¹⁰⁸Xe in the g9/2–d5/2 shell model with a quadrupole force, spin 0

¹⁰⁸Xe is modelled as 14 protons and 14 neutrons outside an inert ⁸⁰Zr core, in the finite basis of the orbits 0g9/2 and 1d5/2 at ε = 0 and 3 MeV. They interact only through the force −0.04 MeV·(r₁r₂/b²)² P₂(cos θ₁₂) between distinct nucleons, for oscillator orbitals of length b. Bound E, the lowest of the 30 levels with spin I = 0.

After allowing for any numerical error, bounds are rounded outwards (lower ones down, upper ones up). Gaps come from the printed numbers, and each set of other percentages is rounded to sum to 100%, counting any unlisted rest.

Diagonal elements of the interaction V, in MeV:
g9/2–g9/2, J = 0…9: −0.293, −0.258, −0.191, −0.102, −0.004, 0.084, 0.142, 0.142, 0.053, −0.160
g9/2–d5/2, J = 2…7: −0.229, −0.088, 0.087, 0.090, 0.223, −0.331 (T = 0) and −0.232, −0.071, 0.038, 0.204, −0.005, 0.080 (T = 1)
d5/2–d5/2, J = 0…5: −0.277, −0.182, −0.028, 0.115, 0.138, −0.099
Between J = 0 pairs in g9/2, d5/2, V ≈ [−0.293, −0.266; −0.266, −0.277].

Average over all determinants of protons (g9/2)¹⁰ (d5/2)⁴, neutrons (g9/2)¹⁰ (d5/2)⁴. Pair counts times means of the unrounded V, isospin 0 then 1, are 55·(−0.027) + 135·0.033 for g9/2–g9/2, 40·(−0.034) + 120·0.034 for g9/2–d5/2 and (28/3)·(−0.040) + (56/3)·0.055 for d5/2–d5/2. With Σε = 24, this centroid, taken without regard to spin, is 30.34.

H is the sum over 378 pairs of V + (ε₁ + ε₂)/27, whose lowest eigenvalues, with their (J, T), are at least −0.466 (0, 1), −0.399 (1, 0), −0.329 (2, 1), −0.312 (7, 0), −0.269 (3, 0), −0.221 (4, 1), −0.214 (5, 0), −0.161 (9, 0), −0.124 (6, 1) and −0.118 (2, 0). So E ≥ 378·(−0.466) ≥ −176.15. By Yang's bound one pair state holds at most 28·6/(2·32) = 21/8 pairs, so filling the multiplets gives E ≥ (63/8)·(−0.466) + (63/8)·(−0.399) + (315/8)·(−0.329) + (315/8)·(−0.312) + (147/8)·(−0.269) + (567/8)·(−0.221) + (231/8)·(−0.214) + (399/8)·(−0.161) + (819/8)·(−0.124) + (105/8)·(−0.118) ≥ −81.11.

Minimizing ⟨H⟩ over two-body density matrices that obey necessary conditions gives a lower bound. Coupled to good angular momentum, the matrix has 44 entries, with ⟨I²⟩ = 0. D, Q and G require ⟨O†O⟩ ≥ 0 for O = aa, a†a† and a†a, and T1 and T2 require ⟨O†O + OO†⟩ ≥ 0 for a†a†a† and a†a†a, in blocks labelled by the rank and isospin of O. Where a row's optimum clearly violates a block not yet imposed, one is named.
conditions | blocks, largest size | E ≥ | gap | violated eigenvalue | time
D | 16, 3 | −138.761 | 14799% | G(1, 0): −18 | 20 ms
DQ | 32, 3 | 28.765 | 39% | G(5, 0): −0.26 | 30 ms
DG | 36, 4 | 27.306 | 167% | Q(3, 0): −0.12 | 90 ms
DQG | 52, 4 | 29.097 | 9.5% | T2(1/2, 1/2): −0.064 | 0.1 s
+T1 | 76, 16 | 29.097 | 9.5% | T2(1/2, 1/2): −0.064 | 0.3 s
+T2 | 103, 50 | 29.177 | 2.5% | – | 1 s
From above, diagonalization (1,154 states, 0.7 s) gives 29.205. So 29.177 ≤ E ≤ 29.205 MeV, with the lower bound from the +T2 row, whose own certificate isn't printed. Gaps to that upper bound are shares of 1.135 MeV, the trial state's gain below the centroid.

In the trial state, the DQG certificate's squares make up its gap of 0.108 MeV (G 68%, Q 32%). Of its 20 G blocks, these matter most. Listed, from unrounded values, are the lowest eigenvalue at the DQ optimum, the MeV lost if the block is dropped, its squares' value in the trial state, and the main transitions in its leading square.
block | eigenvalue | loss | value | transitions
(3, 0) | −0.22 | 0.11 | 0.04 | 88% d5/2→g9/2, 6% d5/2→d5/2, 6% g9/2→g9/2
(0, 1) | 0.004 | 0.012 | <0.001 | 63% g9/2→g9/2, 37% d5/2→d5/2
(5, 0) | −0.26 | 0.012 | 0.01 | 85% d5/2→g9/2, 8% d5/2→d5/2, 7% g9/2→g9/2
(2, 0) | −0.01 | 0.0098 | 0.02 | 94% d5/2→g9/2, 5% g9/2→g9/2
(2, 1) | 0.00 | 0.0071 | 0.002 | 95% d5/2→g9/2, 5% g9/2→g9/2

The orbits' occupations (uncertified), and the number of pairs in the fullest J = 0 isotriplet:
optimum | g9/2 | d5/2 | pairs
DQ | 19.94 | 8.06 | 4.69
DQG | 19.96 | 8.04 | 3.26
+T1 | 19.96 | 8.04 | 3.26
+T2 | 19.96 | 8.04 | 3.13
diagonalization | 19.96 | 8.04 | 3.08

The lowest level of each of these spins, with the same H, has these two lower bounds and upper bound:
I | DQG | +T2 | E ≤
0 | 29.09 | 29.17 | 29.21
2 | 29.13 | 29.23 | 29.44
4 | 29.25 | 29.41 | 29.71
6 | 29.53 | 29.72 | 30.05
8 | 29.99 | 30.25 | 30.32
10 | 31.50 | 31.81 | 32.92
Above the I = 0 level, I = 2 lies at 0.02 to 0.27, I = 4 lies at 0.20 to 0.54 and I = 6 lies at 0.51 to 0.88 MeV, and I = 8 and 10 lie above it too.